# A lower bound from local energies: the out-of-plane π electrons of the cation O=N[CH+]O

The cation CH₂NO₂⁺ (SMILES O=N[CH+]O, with its heavy atoms numbered from the left). Bond lengths in Å: N–C 1.24. We keep 6 electrons in 4 atom-centred combinations of RHF/6-31G orbitals, and freeze the other 24. They are 1 = p(O1), 2 = p(N), 3 = p(C), 4 = p(O4). Only the Coulomb integrals (pp|qq) are kept, and the mean field of the others is included in h. Off-diagonal elements of h that are smaller than 20 millihartree are dropped.

H = Σ h_pq E_pq + ½ Σ (pq|rs) (E_pq E_rs − δ_qr E_ps), where E_pq = a†_p↑ a_q↑ + a†_p↓ a_q↓. It is defined by these rounded integrals, in units of 10 millihartree, with h_pq = h_qp and (pq|rs) = (qp|rs) = (rs|pq). Any others are zero.
h11 = −269, h22 = −271, h33 = −224, h44 = −240, h12 = −18, h13 = 3, h23 = −17, h24 = 2, h34 = −14
(11|11) = 85, (11|22) = 39, (11|33) = 21, (11|44) = 15, (22|22) = 78, (22|33) = 37, (22|44) = 22, (33|33) = 65, (33|44) = 35, (44|44) = 81

Proved bounds are rounded outwards, and the gaps between them come from the printed numbers. Means, estimates and other approximate numbers below are rounded one at a time, so a list of them can miss its exact total in the last digit, and one that shows as zero may just be small. The bounds and gains that are used to compare choices come from unrounded coefficients, so a proof with rounded ones can differ from them. Choices that are combined are tuned again together, so their gains do not simply add.

The aim is to bound the lowest energy E with three up and three down electrons from below, using only a guess at the sizes of the ground state's amplitudes.

## A trial state

For an upper bound use a Gutzwiller state ψ. Start from the determinant with these molecular orbitals, given as unnormalized combinations of orbitals 1 to 4:
two electrons in each of (1, 50, 28, −2), (50, 4, −8, 1) and (1, −5, 12, 50)
Expand it in occupations of the original orbitals, and multiply each term by g_p for every doubly occupied p, with g = (0.65, 0.65, 0.7, 0.65).
Let z1 be the number of electrons in orbital 1 minus one, m1 its up electrons minus its down electrons, and so on. Summing exactly over the determinants of ψ gives, after rounding,
⟨z⟩ ≈ (0.91, 0.43, −0.16, 0.82)
⟨z²⟩ ≈ (0.91, 0.50, 0.39, 0.83)
The off-diagonal elements of h contribute −49.78 to its energy and the rest of H −1006.08, both rounded up, so E ≤ −1055.86.

## One square for each pair of determinants

Choose any positive number u_I for each determinant I. If H connects I and J by the element t, take the vector v = u_J |I⟩ ± u_I |J⟩, with the sign of t. The nonnegative operator |t| v v†/(u_I u_J) has that same element, and has |t| u_J/u_I and |t| u_I/u_J on its diagonal. Subtracting one of these for every such pair leaves a diagonal operator, with the values
e_I = H_II − Σ_J |H_IJ| u_J/u_I, summed over J ≠ I.
So E is at least the lowest of these local energies, which is Barta's inequality. The off-diagonal elements of H are the h_pq, for an electron that moves between p and q. Measure the local energies from −1016, the lowest H_II, and write a determinant by what each orbital holds.

Taking every u = 1 gives Gershgorin's bound.

The lowest local energies are those of these determinants, and of any with the same sum:
|2↑↓2⟩: 0 − 2·17 − 18 − 14 − 3 − 2 = −71
|2202⟩: 4 − 2·17 − 2·14 − 2·3 = −64
|22↑↓⟩: 16 − 2·14 − 17 − 3 − 2 = −34
So E ≥ −1016 − 71 = −1087. The mean local energy, weighted by u², is about −11.06.
That mean is the energy of u itself when the signs are ignored, so no choice of u can give a bound above it.

## Improving the guess

Raising u for a determinant raises its own local energy and lowers its neighbours'. So u should grow where the local energy is lowest. Take u to be a product of factors g^f, like a Jastrow factor, where each f is a simple function of the occupations. These are the families to try:
- each orbital's charge: z1, z2, z3, z4
- Gutzwiller factors: z1², z2², z3², z4²
- spins across the strong hops: m1 m2, m2 m3, m3 m4
- charges across the strong hops: z1 z2, z2 z3, z3 z4
- both ends of a strong hop charged: z1² z2², z2² z3², z3² z4²
- other pairs of charges: z1 z3, z1 z4, z2 z4
- other coupled spins: m1 m3, m2 m4
A family is promising if it accounts for much of the variation in the local energy. So each round shows the share of its variance, weighted by u², that a least-squares fit gains from the family. But the bound depends only on the lowest local energies, so a family helps only if it tells those determinants from their neighbours. The last column is the lowest local energy with that family added, when all the g are tuned to make it highest (computed, not proved). We take the best by that column, for up to four rounds. After each choice we tune the g with a preference for values near 1, round them, and then adjust them in steps of 0.01 to raise the bound. That preference, as well as the rounding, can leave the bound below the value in the table.

## Round 1

| family | share of the variance | lowest local energy |
| --- | --- | --- |
| each orbital's charge | 76% | −49.1 |
| Gutzwiller factors | 49% | −50.7 |
| spins across the strong hops | 30% | −59.7 |
| charges across the strong hops | 57% | −60.6 |
| both ends of a strong hop charged | 40% | −63.8 |
| other pairs of charges | 79% | −51.2 |
| other coupled spins | 6% | −62.0 |

Take each orbital's charge. Tuning, rounding and adjusting the g gives
u = 1.56^(z1) · 0.68^(z2) · 0.58^(z3) · 1.64^(z4)

The lowest local energies are those of these determinants, and of any with the same sum, where the ratios are shown rounded:
|2↑↓2⟩: 0 − 17·1.1724 − 17·0.8529 − 18·0.4359 − 14·0.3537 − 3·0.3718 − 2·0.4146 ≈ −49.17
|22↑↓⟩: 16 − 14·2.8276 − 17·0.8529 − 14·0.3537 − 2·2.4118 − 3·0.3718 ≈ −48.98
|↑2↓2⟩: 21 − 18·2.2941 − 17·0.8529 − 3·2.6897 − 14·0.3537 − 3·0.3718 ≈ −48.93
So E ≥ −1016 − 49.18 = −1065.18. The mean local energy, weighted by u², is about −35.79.

## Round 2

| family | share of the variance | lowest local energy |
| --- | --- | --- |
| Gutzwiller factors | 63% | −42.3 |
| spins across the strong hops | 46% | −42.6 |
| charges across the strong hops | 46% | −42.6 |
| both ends of a strong hop charged | 63% | −41.2 |
| other pairs of charges | 8% | −47.5 |
| other coupled spins | 8% | −48.0 |

Take both ends of a strong hop charged. Tuning, rounding and adjusting the g gives
u = 1.82^(z1) · 0.83^(z2) · 0.51^(z3) · 1.29^(z4) · 0.74^(z1² z2²) · 1.12^(z2² z3²) · 0.82^(z3² z4²)

The lowest local energies are those of these determinants, and of any with the same sum, where the ratios are shown rounded:
|2↑↓2⟩: 0 − 17·1.106 − 18·0.456 − 17·0.418 − 14·0.395 − 2·0.476 − 3·0.230 ≈ −41.29
|2202⟩: 4 − 34·0.9041 − 28·0.4305 − 6·0.4123 ≈ −41.27
|22↑↓⟩: 16 − 14·2.323 − 17·0.830 − 14·0.363 − 2·2.100 − 3·0.424 ≈ −41.19
So E ≥ −1016 − 41.29 = −1057.29. The mean local energy, weighted by u², is about −40.00.

## Round 3

| family | share of the variance | lowest local energy |
| --- | --- | --- |
| Gutzwiller factors | 50% | −40.4 |
| spins across the strong hops | 50% | −40.4 |
| charges across the strong hops | 50% | −40.4 |
| other pairs of charges | 50% | −40.4 |
| other coupled spins | 32% | −40.4 |

Take Gutzwiller factors. Tuning, rounding and adjusting the g gives
u = 1.9^(z1) · 0.76^(z2) · 0.46^(z3) · 1.53^(z4) · 0.74^(z1² z2²) · 0.91^(z2² z3²) · 0.7^(z3² z4²) · 1.09^(z1²) · 1.19^(z2²) · 1.2^(z3²) · 0.95^(z4²)

The lowest local energies are those of these determinants, and of any with the same sum, where the ratios are shown rounded:
|2↑↓2⟩: 0 − 17·1.112 − 18·0.437 − 17·0.407 − 14·0.380 − 2·0.460 − 3·0.187 ≈ −40.49
|2202⟩: 4 − 34·0.8992 − 28·0.4140 − 6·0.3927 ≈ −40.52
|↑22↓⟩: 57 − 18·2.516 − 14·2.894 − 3·3.051 − 2·1.236 ≈ −40.43
So E ≥ −1016 − 40.53 = −1056.53. The mean local energy, weighted by u², is about −40.34.

## Round 4

| family | share of the variance | lowest local energy |
| --- | --- | --- |
| spins across the strong hops | 0% | −40.4 |
| charges across the strong hops | 0% | −40.4 |
| other pairs of charges | 0% | −40.4 |
| other coupled spins | 0% | −40.4 |

None of these beats the previous table's best by more than 2 millihartree, so stop.

## Where the slack is

The bound is about 0.67 below the upper bound. In ψ the squares account for 0.48 of that, and local energies above the lowest for 0.18. Rounding accounts for the remaining 0.01. A perfect u would make all the local energies equal, and give about −1056.35 (computed, not proved), which is the lowest energy if every off-diagonal element of H is made negative. That is E itself, to these digits, so the fermions' signs cost nothing here.

## Result

So −1056.53 ≤ E ≤ −1055.86 is proved for this Hamiltonian. The window is 0.67 wide (about 6.7 millihartree). Diagonalizing in floating point gives E ≈ −1056.35, which isn't part of the proof.

# The same method for 6 electrons in 5 orbitals of [NC···H···H]⁻ with H1 1.76 Å from C and 0.82 Å from H4

The reacting complex [NC···H···H]⁻, with H1 1.76 Å from C and 0.82 Å from H4, in a straight line. Bond lengths in Å: C–N 1.14. We keep 6 electrons in 5 atom-centred combinations of RHF/def2-SVP orbitals, and freeze the other 10. They are 1 = sp(C), 2 = p(C), 3 = p(N), 4 = s(H1), 5 = s(H4). Only the Coulomb integrals (pp|qq) and the larger exchange integrals (pq|pq) are kept, and the mean field of the others is included in h.

H = Σ h_pq E_pq + ½ Σ (pq|rs) (E_pq E_rs − δ_qr E_ps), where E_pq = a†_p↑ a_q↑ + a†_p↓ a_q↓. It is defined by these rounded integrals, in units of 10 millihartree, with h_pq = h_qp and (pq|rs) = (qp|rs) = (rs|pq). Any others are zero.
h11 = −219, h22 = −190, h33 = −154, h44 = −182, h55 = −150, h14 = −19, h15 = 7, h23 = −21, h45 = −33
(11|11) = 66, (11|22) = 56, (11|33) = 31, (11|44) = 37, (11|55) = 23, (22|22) = 62, (22|33) = 38, (22|44) = 29, (22|55) = 19, (33|33) = 73, (33|44) = 18, (33|55) = 14, (44|44) = 83, (44|55) = 46, (55|55) = 74
(12|12) = 8

The aim is to bound the lowest energy E with three up and three down electrons from below, using only a guess at the sizes of the ground state's amplitudes.

## A trial state

For an upper bound use a Gutzwiller state ψ. Start from the determinant with these molecular orbitals, given as unnormalized combinations of orbitals 1 to 5:
two electrons in each of (10, 0, 0, 2, −1), (0, 4, 5, 0, 0) and (0, 0, 0, 7, 10)
Expand it in occupations of the original orbitals, and multiply each term by g_p for every doubly occupied p, with g = (0.7, 0.7, 0.7, 0.9, 0.7).
Summing exactly over the determinants of ψ gives, after rounding,
⟨z⟩ ≈ (0.86, −0.15, 0.15, −0.09, 0.23)
⟨z²⟩ ≈ (0.86, 0.35, 0.35, 0.42, 0.43)
The off-diagonal elements of h contribute −117.51 to its energy and the rest of H −574.87, both rounded up, so E ≤ −692.38.

## One square for each pair of determinants

The off-diagonal elements of H are the h_pq, for an electron that moves between p and q, and the exchange integrals (pq|pq), for two opposite spins that change places or a pair that moves. Measure the local energies from −598, the lowest H_II, and write a determinant by what each orbital holds.

Taking every u = 1 gives Gershgorin's bound.

The lowest local energies are those of these determinants, and of any with the same sum:
|2↑↓↑↓⟩: 0 − 2·33 − 2·21 − 19 − 7 = −134
|202↑↓⟩: 13 − 2·33 − 2·21 − 19 − 8 − 7 = −129
|2↑↓02⟩: 18 − 2·33 − 2·21 − 2·19 = −128
So E ≥ −598 − 134 = −732. The mean local energy, weighted by u², is about −40.28.

## Improving the guess

Take u to be a product of factors g^f, like a Jastrow factor, where each f is a simple function of the occupations. These are the families to try:
- each orbital's charge: z1, z2, z3, z4, z5
- Gutzwiller factors: z1², z2², z3², z4², z5²
- spins across the strong hops: m1 m4, m2 m3, m4 m5
- charges across the strong hops: z1 z4, z2 z3, z4 z5
- both ends of a strong hop charged: z1² z4², z2² z3², z4² z5²
- other pairs of charges: z1 z2, z1 z3, z1 z5, z2 z4, z2 z5
- other coupled spins: m1 m2, m1 m5
The last column is the lowest local energy with that family added, when all the g are tuned to make it highest (computed, not proved).

## Round 1

| family | share of the variance | lowest local energy |
| --- | --- | --- |
| each orbital's charge | 16% | −118.9 |
| Gutzwiller factors | 26% | −116.1 |
| spins across the strong hops | 26% | −122.4 |
| charges across the strong hops | 40% | −122.4 |
| both ends of a strong hop charged | 11% | −129.3 |
| other pairs of charges | 32% | −134.0 |
| other coupled spins | 0% | −128.0 |

Take Gutzwiller factors. Tuning, rounding and adjusting the g gives
u = 1.83^(z1²) · 1.01^(z2²) · 0.87^(z3²) · 0.82^(z4²) · 1.12^(z5²)

The lowest local energies are those of these determinants, and of any with the same sum, where the ratios are shown rounded:
|202↑↓⟩: 13 − 66·0.918400 − 42·1.138045 − 19·0.448087 − 8·1.000000 − 7·0.612022 ≈ −116.21
|2↑↓02⟩: 18 − 66·1.08885 − 42·0.87870 − 38·0.66640 ≈ −116.09
|↑↑↓2↓⟩: 37 − 33·1.3659 − 19·2.2317 − 42·0.8787 − 14·2.0496 ≈ −116.08
So E ≥ −598 − 116.22 = −714.22. The mean local energy, weighted by u², is about −36.14.

## Round 2

| family | share of the variance | lowest local energy |
| --- | --- | --- |
| each orbital's charge | 15% | −100.6 |
| spins across the strong hops | 15% | −113.7 |
| charges across the strong hops | 53% | −101.3 |
| both ends of a strong hop charged | 4% | −113.7 |
| other pairs of charges | 23% | −100.8 |
| other coupled spins | 0% | −113.8 |

Take each orbital's charge. Tuning, rounding and adjusting the g gives
u = 0.97^(z1²) · 1.03^(z2²) · 0.73^(z3²) · 0.82^(z5²) · 1.52^(z1) · 0.86^(z2) · 1.12^(z3) · 0.75^(z4) · 0.91^(z5)

The lowest local energies are those of these determinants, and of any with the same sum, where the ratios are shown rounded:
|2↑↓↑↓⟩: 0 − 33·0.995 − 33·0.676 − 21·0.979 − 21·0.577 − 19·0.509 − 7·0.506 ≈ −101.03
|202↑↓⟩: 13 − 42·1.0212 − 33·0.9949 − 33·0.6758 − 19·0.5087 − 7·0.5061 − 8·0.3201 ≈ −100.79
|↑2↓↓↑⟩: 20 − 19·1.9659 − 33·0.9949 − 33·0.6758 − 21·0.9230 − 19·0.4786 ≈ −100.96
So E ≥ −598 − 101.04 = −699.04. The mean local energy, weighted by u², is about −50.84.

## Round 3

| family | share of the variance | lowest local energy |
| --- | --- | --- |
| spins across the strong hops | 26% | −98.6 |
| charges across the strong hops | 66% | −97.5 |
| both ends of a strong hop charged | 12% | −99.0 |
| other pairs of charges | 67% | −95.4 |
| other coupled spins | 1% | −98.9 |

Take other pairs of charges. Tuning, rounding and adjusting the g gives
u = 1.02^(z1²) · 1.14^(z2²) · 0.64^(z3²) · 0.83^(z4²) · 0.97^(z5²) · 1.88^(z1) · 0.68^(z2) · 1.08^(z3) · 0.87^(z4) · 0.84^(z5) · 1.06^(z1 z2) · 0.86^(z1 z3) · 1.28^(z1 z5) · 1.4^(z2 z4) · 1.47^(z2 z5)

The lowest local energies are those of these determinants, and of any with the same sum, where the ratios are shown rounded:
|2↑↓↑↓⟩: 0 − 33·0.9950 − 33·0.6514 − 21·0.9401 − 21·0.5662 − 19·0.3766 − 7·0.4249 ≈ −96.09
|↑↑↓2↓⟩: 37 − 19·2.6556 − 33·1.1284 − 21·0.8277 − 21·0.6431 − 7·1.7300 − 7·0.3454 ≈ −96.11
|↑↓↑2↓⟩: 45 − 19·2.6556 − 33·1.1284 − 21·0.8277 − 21·0.6431 − 7·1.7300 − 8·1.0000 − 7·0.3454 ≈ −96.11
So E ≥ −598 − 96.11 = −694.11. The mean local energy, weighted by u², is about −58.86.

## Round 4

| family | share of the variance | lowest local energy |
| --- | --- | --- |
| spins across the strong hops | 28% | −95.4 |
| charges across the strong hops | 0% | −95.4 |
| both ends of a strong hop charged | 1% | −95.4 |
| other coupled spins | 1% | −95.4 |

None of these beats the previous table's best by more than 2 millihartree, so stop.

## Where the slack is

The bound is about 1.73 below the upper bound. In ψ the squares account for 0.93 of that, and local energies above the lowest for 0.79. Rounding accounts for the remaining 0.01. A perfect u would give about −692.68 (computed, not proved), which is the lowest energy if every off-diagonal element of H is made negative. The rest of the way to E is the price of ignoring the signs, which can't all be favourable around every loop of moves.

## Result

So −694.11 ≤ E ≤ −692.38 is proved for this Hamiltonian. The window is 1.73 wide (about 17 millihartree). Diagonalizing in floating point gives E ≈ −692.67, which isn't part of the proof.

# The same method for 4 electrons in 4 orbitals of the molecule [Li][N]=C with its N–C bond stretched to 1.75 Å

The molecule CH₂LiN (SMILES [Li][N]=C), with its N–C bond stretched from 1.24 to 1.75 Å. We keep 4 electrons in 4 atom-centred combinations of RHF/cc-pVDZ orbitals, and freeze the other 14. They are 1 = sp(N→C), 2 = sp(C→N), 3 = p(N), 4 = p(Li). Only the Coulomb integrals (pp|qq) and the larger exchange integrals (pq|pq) are kept, and the mean field of the others is included in h.

H = Σ h_pq E_pq + ½ Σ (pq|rs) (E_pq E_rs − δ_qr E_ps), where E_pq = a†_p↑ a_q↑ + a†_p↓ a_q↓. It is defined by these rounded integrals, in units of 10 millihartree, with h_pq = h_qp and (pq|rs) = (qp|rs) = (rs|pq). Any others are zero.
h11 = −207, h22 = −154, h33 = −185, h44 = −65, h12 = −27, h34 = −6
(11|11) = 84, (11|22) = 43, (11|33) = 65, (11|44) = 20, (22|22) = 73, (22|33) = 34, (22|44) = 15, (33|33) = 65, (33|44) = 21, (44|44) = 22
(13|13) = 5

The aim is to bound the lowest energy E with two up and two down electrons from below, using only a guess at the sizes of the ground state's amplitudes.

## A trial state

For an upper bound use a Gutzwiller state ψ. Start from the determinant with these molecular orbitals, given as unnormalized combinations of orbitals 1 to 4:
two electrons in each of (9, 10, 0, 0) and (0, 0, 5, 1)
Expand it in occupations of the original orbitals, and multiply each term by g_p for every doubly occupied p, with g = (0.7, 0.7, 0.7, 0.7).
Summing exactly over the determinants of ψ gives, after rounding,
⟨z⟩ ≈ (−0.07, 0.07, 0.86, −0.86)
⟨z²⟩ ≈ (0.33, 0.33, 0.86, 0.86)
The off-diagonal elements of h contribute −56.77 to its energy and the rest of H −416.44, both rounded up, so E ≤ −473.21.

## One square for each pair of determinants

The off-diagonal elements of H are the h_pq, for an electron that moves between p and q, and the exchange integrals (pq|pq), for two opposite spins that change places or a pair that moves. Measure the local energies from −430, the lowest H_II, and write a determinant by what each orbital holds.

Taking every u = 1 gives Gershgorin's bound.

The lowest local energies are those of these determinants, and of any with the same sum:
|↑↓20⟩: 0 − 2·27 − 2·6 = −66
|↑↓↑↓⟩: 12 − 2·27 − 2·6 = −54
|↑↓↓↑⟩: 17 − 2·27 − 2·6 − 5 = −54
So E ≥ −430 − 66 = −496. The mean local energy, weighted by u², is about −2.89.

## Improving the guess

Take u to be a product of factors g^f, like a Jastrow factor, where each f is a simple function of the occupations. These are the families to try:
- each orbital's charge: z1, z2, z3, z4
- Gutzwiller factors: z1², z2², z3², z4²
- spins across the strong hops: m1 m2
- charges across the strong hops: z1 z2
- both ends of a strong hop charged: z1² z2²
- other pairs of charges: z1 z3, z1 z4, z2 z3, z3 z4
- other coupled spins: m1 m3, m3 m4
The last column is the lowest local energy with that family added, when all the g are tuned to make it highest (computed, not proved).

## Round 1

| family | share of the variance | lowest local energy |
| --- | --- | --- |
| each orbital's charge | 45% | −59.0 |
| Gutzwiller factors | 20% | −51.9 |
| spins across the strong hops | 23% | −56.5 |
| charges across the strong hops | 5% | −57.4 |
| both ends of a strong hop charged | 3% | −56.5 |
| other pairs of charges | 29% | −61.4 |
| other coupled spins | 17% | −62.3 |

Take Gutzwiller factors. Tuning, rounding and adjusting the g gives
u = 0.91^(z1²) · 0.91^(z2²) · 1.27^(z3²) · 1.27^(z4²)

The lowest local energies are those of these determinants, and of any with the same sum, where the ratios are shown rounded:
|↑↓20⟩: 0 − 54·0.8281 − 12·0.6200 ≈ −52.16
|↑↓↑↓⟩: 12 − 54·0.828 − 12·1.613 ≈ −52.07
|↑↓↓↑⟩: 17 − 54·0.828 − 12·1.613 − 5·1.000 ≈ −52.07
So E ≥ −430 − 52.16 = −482.16. The mean local energy, weighted by u², is about −1.21.

## Round 2

| family | share of the variance | lowest local energy |
| --- | --- | --- |
| each orbital's charge | 52% | −48.1 |
| spins across the strong hops | 13% | −51.9 |
| charges across the strong hops | 19% | −50.6 |
| both ends of a strong hop charged | 6% | −51.9 |
| other pairs of charges | 26% | −50.4 |
| other coupled spins | 13% | −51.3 |

Take each orbital's charge. Tuning, rounding and adjusting the g gives
u = 0.9^(z1²) · 0.89^(z2²) · 0.96^(z3²) · 0.96^(z4²) · 0.92^(z1) · 0.92^(z2) · 1.76^(z3) · 0.67^(z4)

The lowest local energies are those of these determinants, and of any with the same sum, where the ratios are shown rounded:
|↑↓20⟩: 0 − 54·0.8010 − 12·0.4131 ≈ −48.21
|20↑↓⟩: 36 − 54·1.24844 − 6·2.42092 − 6·0.35084 ≈ −48.05
|2002⟩: 72 − 54·1.2484 − 12·2.8503 − 5·3.6597 ≈ −47.92
So E ≥ −430 − 48.22 = −478.22. The mean local energy, weighted by u², is about −20.36.

## Round 3

| family | share of the variance | lowest local energy |
| --- | --- | --- |
| spins across the strong hops | 19% | −48.1 |
| charges across the strong hops | 22% | −47.7 |
| both ends of a strong hop charged | 12% | −48.1 |
| other pairs of charges | 27% | −44.1 |
| other coupled spins | 19% | −48.0 |

Take other pairs of charges. Tuning, rounding and adjusting the g gives
u = 0.9^(z1²) · 0.81^(z2²) · 0.81^(z3²) · 0.73^(z4²) · 0.96^(z1) · 0.86^(z2) · 2.14^(z3) · 0.56^(z4) · 1.17^(z1 z3) · 1.21^(z1 z4) · 1.21^(z2 z3) · 0.87^(z3 z4)

The lowest local energies are those of these determinants, and of any with the same sum, where the ratios are shown rounded:
|↑↓20⟩: 0 − 27·0.8172 − 27·0.6503 − 12·0.3850 ≈ −44.24
|↑↓↑↓⟩: 12 − 27·0.814 − 27·0.653 − 6·2.597 − 6·0.178 ≈ −44.26
|↑↓↓↑⟩: 17 − 27·0.814 − 27·0.653 − 6·2.597 − 5·1.000 − 6·0.178 ≈ −44.26
So E ≥ −430 − 44.26 = −474.26. The mean local energy, weighted by u², is about −28.46.

## Round 4

| family | share of the variance | lowest local energy |
| --- | --- | --- |
| spins across the strong hops | 20% | −44.1 |
| charges across the strong hops | 0% | −44.1 |
| both ends of a strong hop charged | 1% | −44.1 |
| other coupled spins | 20% | −43.8 |

Take other coupled spins. Tuning, rounding and adjusting the g gives
u = 0.88^(z1²) · 0.83^(z2²) · 1.04^(z3²) · 0.98^(z4²) · 0.97^(z1) · 0.85^(z2) · 2.16^(z3) · 0.56^(z4) · 1.07^(z1 z3) · 1.17^(z1 z4) · 1.17^(z2 z3) · 0.76^(z3 z4) · 1.03^(m1 m3) · 0.54^(m3 m4)

The lowest local energies are those of these determinants, and of any with the same sum, where the ratios are shown rounded:
|↑↓20⟩: 0 − 27·0.8188 − 27·0.6515 − 6·0.3687 − 6·0.3476 ≈ −44.00
|↑↓↑↓⟩: 12 − 27·0.8092 − 27·0.6214 − 6·2.7119 − 6·0.1823 ≈ −43.99
|↑↓↓↑⟩: 17 − 27·0.8585 − 27·0.6592 − 6·2.8770 − 5·0.2916 − 6·0.1934 ≈ −43.86
So E ≥ −430 − 44 = −474. The mean local energy, weighted by u², is about −35.74.

## Where the slack is

The bound is about 0.79 below the upper bound. In ψ the squares account for 0.58 of that, and local energies above the lowest for 0.21. A perfect u would give about −473.69 (computed, not proved), which is the lowest energy if every off-diagonal element of H is made negative. That is E itself, to these digits, so the fermions' signs cost nothing here.

## Result

So −474.00 ≤ E ≤ −473.21 is proved for this Hamiltonian. The window is 0.79 wide (about 7.9 millihartree). Diagonalizing in floating point gives E ≈ −473.69, which isn't part of the proof.